Charge transfer with four strictly correlated electrons on 9 sites of a triangular lattice

A finite lattice model has four electrons, at most one per site. Along two unit vectors at 60°, the sites are A (2,0), B (2,1), C (3,1), D (1,2), E (2,2), F (3,2), G (0,3), H (1,3), J (2,3):

   A
    B C
   D E F
  G H J

The Coulomb pair energy 120/r is rounded to w = 120, 69, 60, 45, 40 at squared distances r² = 1, 3, 4, 7, 9. For 0 ≤ x ≤ 0.5 the mean occupations are ρ = A 1 − x, B 0.6, C 0.4, D 0.6 − x, E 0.4, F 0.2 + x, G 0.5 − x, H 0.2 + x, J 0.1 + x. A plan is a mixture of configurations (lists of occupied sites) with these means, and V(x) is the least mean repulsion of any plan.

The pair energies are
    B   C   D   E   F   G   H   J
A 120  69  69  60  45  45  45  40
B     120 120 120  69  60  69  60
C          69 120 120  45  60  69
D             120  60 120 120  69
E                 120  69 120 120
F                      45  69 120
G                         120  60
H                             120

Lower bounds. For a potential u on the sites, let c be the least of repulsion minus summed u over the 126 configurations. Averaging over a plan gives V(x) ≥ c + Σ u_i ρ_i(x), a line of slope u_F + u_H + u_J − u_A − u_D − u_G. Each u below is optimal at the stated x, and a configuration that attains c is in brackets.
1. At x = 0, u = (41, 131, 65, 131, 122, 32, 32, 47, 0) has c = 483 − 335 = 148 (ABDF) and Σuρ = 304.8 − 125x, so V ≥ 452.8 − 125x.
2. At x = 0.5, u = (31, 135, 121, 84, 177, 130, 0, 93, 121) has c = 417 − 389 = 28 (ABFH) and Σuρ = 338.3 + 229x, so V ≥ 366.3 + 229x.
3. Lines 1 and 2 cross at x ≈ 0.24, where u = (0, 99, 39, 90, 132, 15, 2, 68, 21) has c = 534 − 299 = 235 (ABEH) and Σuρ = 201.5 + 12x, so V ≥ 436.5 + 12x.
4. Lines 1 and 3 cross at x ≈ 0.12, where u = (23, 131, 65, 113, 122, 32, 14, 47, 0) has c = 483 − 299 = 184 (ABDF) and Σuρ = 267 − 71x, so V ≥ 451 − 71x.
5. Lines 2 and 3 cross at x ≈ 0.32, where u = (22, 130, 97, 79, 172, 82, 0, 84, 88) has c = 417 − 318 = 99 (ABFH) and Σuρ = 297 + 153x, so V ≥ 396 + 153x.
6. Lines 3 and 4 cross at x ≈ 0.17, where u = (9, 117, 51, 99, 135, 18, 0, 60, 13) has c = 474 − 261 = 213 (ABEG) and Σuρ = 229.9 − 17x, so V ≥ 442.9 − 17x.
7. Lines 3 and 5 cross at x ≈ 0.29, where u = (16, 133, 73, 106, 166, 49, 0, 84, 55) has c = 534 − 399 = 135 (ABEH) and Σuρ = 287.1 + 66x, so V ≥ 422.1 + 66x.
8. Lines 2 and 5 cross at x ≈ 0.39, where u = (22, 130, 97, 79, 172, 97, 0, 84, 103) has c = 417 − 333 = 84 (ABFH) and Σuρ = 301.5 + 183x, so V ≥ 385.5 + 183x.
9. Lines 3 and 6 cross at x ≈ 0.22, where u = (0, 99, 33, 90, 126, 9, 2, 62, 15) has c = 474 − 227 = 247 (ABEG) and Σuρ = 193.7 − 6x, so V ≥ 440.7 − 6x.
10. Lines 2 and 8 cross at x ≈ 0.42, where u = (27, 135, 117, 84, 177, 122, 0, 89, 113) has c = 417 − 373 = 44 (ABFH) and Σuρ = 329.5 + 213x, so V ≥ 373.5 + 213x.

Upper bounds. At both ends, and wherever the highest line changes, a plan attains it:
x = 0: 0.4 ABEG + 0.2 ABDF + 0.2 ACDH + 0.1 ACDG + 0.1 ACDJ costs 0.4·474 + 0.2·483 + 0.2·432 + 0.1·417 + 0.1·385 = 452.8.
Lines 1 and 4, x = 1.8/54 = 1/30: 11/30 ABEG + 7/30 ACDH + 2/15 ABDF + 2/15 ACDJ + 1/15 ABFG + 1/30 ACDE + 1/30 BDFG costs (11/30)·474 + (7/30)·432 + (2/15)·483 + (2/15)·385 + (1/15)·384 + (1/30)·507 + (1/30)·474 = 13459/30.
Lines 4 and 6, x = 8.1/54 = 0.15: 0.25 ABEG + 0.25 ACDJ + 0.2 ABFH + 0.15 BDFH + 0.1 ACEG + 0.05 ACDE costs 0.25·474 + 0.25·385 + 0.2·417 + 0.15·507 + 0.1·408 + 0.05·507 = 440.35.
Lines 6 and 9, x = 2.2/11 = 0.2: 0.3 ACDJ + 0.2 ABFH + 0.1 ABEG + 0.1 ABEH + 0.1 ACEG + 0.1 BDFH + 0.1 BEFG costs 0.3·385 + 0.2·417 + 0.1·474 + 0.1·534 + 0.1·408 + 0.1·507 + 0.1·483 = 439.5.
Lines 9 and 3, x = 4.2/18 = 7/30: 0.3 ACDJ + 7/30 ABFH + 2/15 ABEH + 2/15 BEFG + 0.1 ACEG + 1/15 BDFH + 1/30 BEGJ costs 0.3·385 + (7/30)·417 + (2/15)·534 + (2/15)·483 + 0.1·408 + (1/15)·507 + (1/30)·489 = 439.3.
Lines 3 and 7, x = 14.4/54 = 4/15: 0.3 ACDJ + 4/15 ABFH + 1/6 BEFG + 0.1 ACEH + 1/15 ABEH + 1/15 BEGJ + 1/30 BDFH costs 0.3·385 + (4/15)·417 + (1/6)·483 + 0.1·474 + (1/15)·534 + (1/15)·489 + (1/30)·507 = 439.7.
Lines 7 and 5, x = 26.1/87 = 0.3: 0.3 ABFH + 0.3 ACDJ + 0.1 ACEH + 0.1 BEFG + 0.1 BEFH + 0.1 BEGJ costs 0.3·417 + 0.3·385 + 0.1·474 + 0.1·483 + 0.1·567 + 0.1·489 = 441.9.
Lines 5 and 8, x = 10.5/30 = 0.35: 0.25 ABFH + 0.25 ACDJ + 0.1 AEFH + 0.1 BCHJ + 0.1 BEFG + 0.1 BEFH + 0.05 ACEJ + 0.05 BEGJ costs 0.25·417 + 0.25·385 + 0.1·459 + 0.1·498 + 0.1·483 + 0.1·567 + 0.05·478 + 0.05·489 = 449.55.
Lines 8 and 10, x = 12/30 = 0.4: 0.2 ABFH + 0.2 ACDJ + 0.2 BEFH + 0.1 ACEJ + 0.1 AEFH + 0.1 BCHJ + 0.1 BFGJ costs 0.2·417 + 0.2·385 + 0.2·567 + 0.1·478 + 0.1·459 + 0.1·498 + 0.1·414 = 458.7.
Lines 10 and 2, x = 7.2/16 = 0.45: 0.25 AEFH + 0.2 BCHJ + 0.15 ABFH + 0.15 ACEJ + 0.15 BDFJ + 0.05 BCFH + 0.05 BFGJ costs 0.25·459 + 0.2·498 + 0.15·417 + 0.15·478 + 0.15·498 + 0.05·507 + 0.05·414 = 469.35.
x = 0.5: 0.2 ACEJ + 0.2 AEFH + 0.2 BFHJ + 0.1 ABFH + 0.1 BCFH + 0.1 BCHJ + 0.1 BDFJ costs 0.2·478 + 0.2·459 + 0.2·507 + 0.1·417 + 0.1·507 + 0.1·498 + 0.1·498 = 480.8.
Mixing neighbouring plans attains it in between, so V is exact throughout. Its greatest sag below its end-to-end chord is 28.03, and relative to that the largest gap was 61% with 2 lines, 18% with 3 or 4, 4.8% with 5, 4.4% with 6 or 7 and 1.9% with 8 or 9.

At a kink two potentials are optimal, so their difference stops a combination of counts n from fluctuating:
x | slope | in every optimal plan
1/30 | −125 → −71 | n(ADG) = 2
0.15 | −71 → −17 | n(EHJ) = 1
0.2 | −17 → −6 | 11n(GHJ) − 9n(BC) = 2
7/30 | −6 → 12 | n(ABDG) = 2
4/15 | 12 → 66 | 2n(G) + n(ADH) = 2
0.3 | 66 → 153 | 11n(FJ) + 8n(C) + 2n(AE) − n(B) − 9n(D) = 12, and also n(DGH) = 1
0.35 | 153 → 183 | n(FJ) = 1
0.4 | 183 → 213 | 4n(F) + 3n(C) + n(J) − n(G) = 4, and also n(CF) = 1
0.45 | 213 → 229 | 2n(FJ) + n(ACH) = 4
For any bias b between 66 and 153, V(x) − bx is least at x = 0.3.